Bound states of a network with four attractive vertices and four leads

The wires are DE, DF, DI, FG of length 1; AB, GH of length 2; BC, BD, GJ, HI, HK, KL of length 3. Half-infinite leads start at B (two of them), H and I. A continuous ψ has the energy ∫ψ′² + Σαψ(vertex)², with α = −1 at J and K; α = −1/2 at E and H; α = 0 at A, B, D, G, I and L; α = 2 at C; α = 3 at F. Count the levels λ = −κ² below the continuum, and bound them.

Bounds on λ and κ are rounded outwards (lower ones down, upper ones up), and for the supersolution κ coth κℓ is rounded down and κ/sinh κℓ up. Percentages and factors come from the printed bounds, and are rounded up.

For given vertex values, named after the vertices, the least energy is approached with ψ linear on the wires and nearly constant on the leads:

A²/2 + 7B²/6 + 7C²/3 + 10D²/3 + E²/2 + 5F² + 11G²/6 + 2H²/3 + 4I²/3 − 2J²/3 − K²/3 + L²/3 − AB − 2BC/3 − 2BD/3 − 2DE − 2DF − 2DI − 2FG − GH − 2GJ/3 − 2HI/3 − 2HK/3 − 2KL/3
= (1/2)(A − B)² + (7/3)(C − B/7)² + (13/21)(B − 7D/13)² + (1/2)(E − 2D)² − (2/3)(J + G/2)² + (1/3)(L − K)² − (2/3)(K + H/2)² + (15/13)(D − 13F/15 − 13I/15)² + (62/15)(F − 15G/62 − 13I/62)² + (109/62)(G − 31H/109 − 13I/109)² + (226/327)(H − 257I/452)² + (33/904)I².

With two negative squares, there are exactly two negative levels.

Cutting every wire at its midpoint lowers all levels, and forcing ψ = 0 at a vertex's neighbours raises the lowest. Either way, each attractive vertex is left at the centre of a star, whose κ solves one equation.

vertex | cut star | pinned star
E | κ[tanh(κ/2)] = 1/2, κ ≤ 1.044 | unbound: Σ1/ℓ = 1 ≥ 1/2
H | κ[1 + tanh(κ) + 2 tanh(3κ/2)] = 1/2, κ ≤ 0.254 | unbound: Σ1/ℓ = 7/6 ≥ 1/2
J | κ[tanh(3κ/2)] = 1, κ ≤ 1.082 | κ[coth(3κ)] = 1, κ ≥ 0.994
K | κ[2 tanh(3κ/2)] = 1, κ ≤ 0.661 | κ[2 coth(3κ)] = 1, κ ≥ 0.429

So −1.18 ≤ λ₁ ≤ −0.988.

For given vertex values, the least energy plus κ²∫ψ² is a quadratic form. Its matrix Q has the diagonal α + κ×(leads) + Σκ coth κℓ and the off-diagonals −κ/sinh κℓ. At κ = 1, (κ coth κℓ, κ/sinh κℓ) is (1.313, 0.851) for ℓ = 1; (1.037, 0.276) for ℓ = 2; (1.004, 0.100) for ℓ = 3. Rounded down and applied to (1, 1, 1, 1, 2, 1, 2, 1, 1, 50, 1, 1), Q gives

A: 1.037×1 − 0.276×1 = 0.761
B: 5.045×1 − 0.276×1 − 0.100×(1 + 1) = 4.569
C: 3.004×1 − 0.100×1 = 2.904
D: 4.943×1 − 0.100×1 − 0.851×(2 + 1 + 1) = 1.439
E: 0.813×2 − 0.851×1 = 0.775
F: 5.626×1 − 0.851×(1 + 2) = 3.073
G: 3.354×2 − 0.851×1 − 0.276×1 − 0.100×50 = 0.581
H: 3.545×1 − 0.276×2 − 0.100×(1 + 1) = 2.793
I: 3.317×1 − 0.851×1 − 0.100×1 = 2.366
J: 0.004×50 − 0.100×2 = 0
K: 1.008×1 − 0.100×(1 + 1) = 0.808
L: 1.004×1 − 0.100×1 = 0.904

Such a positive vector with no negative row (a supersolution) makes Q positive semidefinite, so λ₁ ≥ −1. In general Q has one negative pivot for each level below −κ². Take the pivots from A to L.

At κ = 0.999 they are 1.04, 4.97, 3.00, 4.94, 0.666, 5.45, 3.22, 3.52, 3.13, 0.00087, 1.01, 0.994, and at 0.998 the negative one is J's −0.00012, so −0.9981 ≤ λ₁ ≤ −0.9960.
At κ = 0.514 they are 0.665, 2.55, 2.54, 3.80, 0.346, 4.76, 2.12, 1.72, 1.68, −0.463, 0.095, 0.0053, and at 0.513 the negative ones are J's −0.46 and L's −0.0073, so −0.2642 ≤ λ₂ ≤ −0.2631.

Against those upper bounds, κ² of the deepest cut stars overstates the binding energies by at most 18% and a factor of 4.2, and the supersolution, with κ set just above the numerical ground state's, overstates the first by at most 0.41%.